Weighted clusters for the spin-1/2 Heisenberg model on the tetragonal lattice, J = (1, 0.8)

Spins 1/2 sit on the infinite tetragonal lattice (square layers in a simple stack). Its 3D cell has one site (A), and A(1,0,0) is A shifted by (1,0,0) cells. Each cell's three bonds form two symmetry classes:
class 1, J₁ = 1: A–A(1,0,0), A–A(0,1,0) (in a layer, making sheets)
class 2, J₂ = 0.8: A–A(0,0,1) (between layers, making chains)
H = Σ J Sᵢ·Sⱼ counts each bond once, with ħ = 1. Bound the ground-state energy per site, e.

Bounds are rounded outwards (lower ones down, upper ones up). Gaps and percentages come from the printed numbers.

Let c₁, c₂ be the means of ⟨S·S⟩ over each class. Then e = 2c₁ + 0.8 c₂. Adding angular momenta shows 4c₁ ≥ −3/2 on a four-arm star (A, A(1,0,0), A(−1,0,0), A(0,1,0), A(0,−1,0)) and 4c₁ + 2c₂ ≥ −2 on a six-arm star (A, A(1,0,0), A(−1,0,0), A(0,1,0), A(0,−1,0), A(0,0,1), A(0,0,−1)). Multiplying by 0.1 and 0.4 and summing gives e ≥ −0.9500.

Any state bounds e from above. These repeat a unit along the given cell vectors, perhaps with commuting or disjoint gates on top, so that interval arithmetic can evaluate them on the infinite lattice.
optimized unit | repeated by | e ≤
two unentangled spins | (1,1,0) (1,0,1) (0,1,1) | −0.7 + 10⁻⁶
two spins with 6 commuting gates exp(−iθSᶻSᶻ), one a bond, in local axes | (1,1,0) (1,0,1) (0,1,1) | −0.8275
one 16-site cluster | (2,2,0) (2,−1,1) (1,−1,−2) | −0.7801
one 16-site cluster joined by four 4-site gates | (2,−1,−1) (1,2,1) (0,2,−2) | −0.8168

For Anderson's cluster bound, spread one cell's total couplings, 2 for c₁ and 0.8 for c₂, over the matching terms in a cluster, to make an operator W. Averaged over its symmetry copies, ⟨W⟩ = e in the ground state, so e ≥ λ for its lowest eigenvalue λ. The weights can be tuned, and other terms added with weights that cancel over equivalent places, since neither changes that average. These are six of 44 clusters tried with tuned weights, each the best trade-off of bound and simplicity in its size range, except IV, picked as a weaker contrast:
I, A with four of its six neighbours: A, A(0,0,1), A(0,0,−1), A(0,1,0), A(0,−1,0)
II, A with its six neighbours: A, A(0,0,1), A(0,0,−1), A(1,0,0), A(−1,0,0), A(0,1,0), A(0,−1,0)
III, A with its six neighbours and four further sites: A, A(0,0,1), A(0,0,−1), A(1,0,0), A(−1,0,0), A(0,1,0), A(0,−1,0), A(1,1,0), A(1,−1,0), A(−1,1,0), A(−1,−1,0)
IV, a class-1 square with eight of its 16 neighbours: A, A(1,0,0), A(1,1,0), A(0,1,0), A(0,0,1), A(0,0,−1), A(1,0,1), A(1,0,−1), A(0,1,1), A(0,1,−1), A(1,1,1), A(1,1,−1)
V, A with its six neighbours and six further sites: A, A(0,0,1), A(0,0,−1), A(0,0,2), A(0,0,−2), A(1,0,0), A(−1,0,0), A(0,1,0), A(0,−1,0), A(1,1,0), A(1,−1,0), A(−1,1,0), A(−1,−1,0)
VI, a class-1 bond with its ten neighbours and four further sites: A, A(1,0,0), A(−1,0,0), A(2,0,0), A(0,0,1), A(0,0,−1), A(1,0,1), A(1,0,−1), A(0,1,0), A(0,−1,0), A(1,1,0), A(1,−1,0), A(−1,1,0), A(−1,−1,0), A(2,1,0), A(2,−1,0)

The table has certified lower bounds on e, with the number of free weights in brackets. The gap is from a row's best bound to the best trial state's energy, relative to that energy's magnitude, 0.8275.
cluster | sites | bonds by class | equal weights | tuned weights | added pair terms | added four-site terms | gap | seconds
I | 5 | 2+2 | −1.1263 | none free | none free | none free | 36% | <0.1
II | 7 | 4+2 | −0.9361 | none free | none free | none free | 13% | <0.1
III | 11 | 12+2 | −1.0835 | −0.9356 (1) | −0.9353 (3) | −0.9353 (11) | 13% | 0.5
IV | 12 | 12+8 | −1.0958 | −1.0766 (1) | −1.0760 (2) | −1.0756 (14) | 30% | 0.8
V | 13 | 12+4 | −1.1329 | −0.9350 (2) | −0.9273 (5) | −0.9273 (13) | 12% | 1
VI | 16 | 19+4 | −1.0551 | −0.9262 (6) | −0.9082 (18) | not run | 9.8% | 14
On VI, tuned weights close 57% of the gap from −1.0551 and added pair terms 7.9%. The 11 sites of III beat the 12 of IV by 0.1403.

Number the sites of II from 1 to 7. Equal weights put 0.5 for c₁ on 1–4, 1–5, 1–6, 1–7; 0.4 for c₂ on 1–2, 1–3. For total Sᶻ = 1/2, 3/2, 5/2, 7/2, W's lowest levels are −0.9361, −0.9361, −0.9361, 0.7000. Interval Cholesky factorization proves W ≥ −0.9361, so e ≥ −0.9361.

The best lower bound is the table's entry for VI with added pair terms, whose certificate isn't printed. So −0.9082 ≤ e ≤ −0.8275, which is 0.1275 to 0.2082 below the unentangled state's −0.7. Quantum Monte Carlo on 1000 sites at temperature 1/40 gives an uncertified −0.8445 ± 0.0002, 79% of the way from the lower bound to the upper.
uncertified mean | optimum of cluster VI | best trial state | difference × coefficient in e
c₁ | −0.3330 | −0.3026 | 0.0608
c₂ | −0.3029 | −0.2779 | 0.0200
The last column adds up to 0.0808, which differs from cluster VI's gap of 0.0807 owing to rounding.

Retuning cluster V, without added terms, at other values of J₂ gives these bounds, beside its uncertified means:
J₂ | e ≥ | c₁ | c₂
0.2 | −0.7776 | −0.37 | −0.20
0.4 | −0.8227 | −0.36 | −0.25
0.6 | −0.8759 | −0.35 | −0.28
1 | −0.9994 | −0.33 | −0.33
1.2 | −1.0684 | −0.32 | −0.35
1.6 | −1.2158 | −0.30 | −0.38
Used as a trial state at another J₂, the original ground state has energy e + (c₂)(J₂ − 0.8), which can't be below that row's bound. Since e ≤ −0.8275, J₂ = 1.6 gives c₂ ≥ (−1.2158 + 0.8275)/0.8 ≥ −0.486 and J₂ = 0.2 gives c₂ ≤ (−0.7776 + 0.8275)/(−0.6) ≤ −0.083.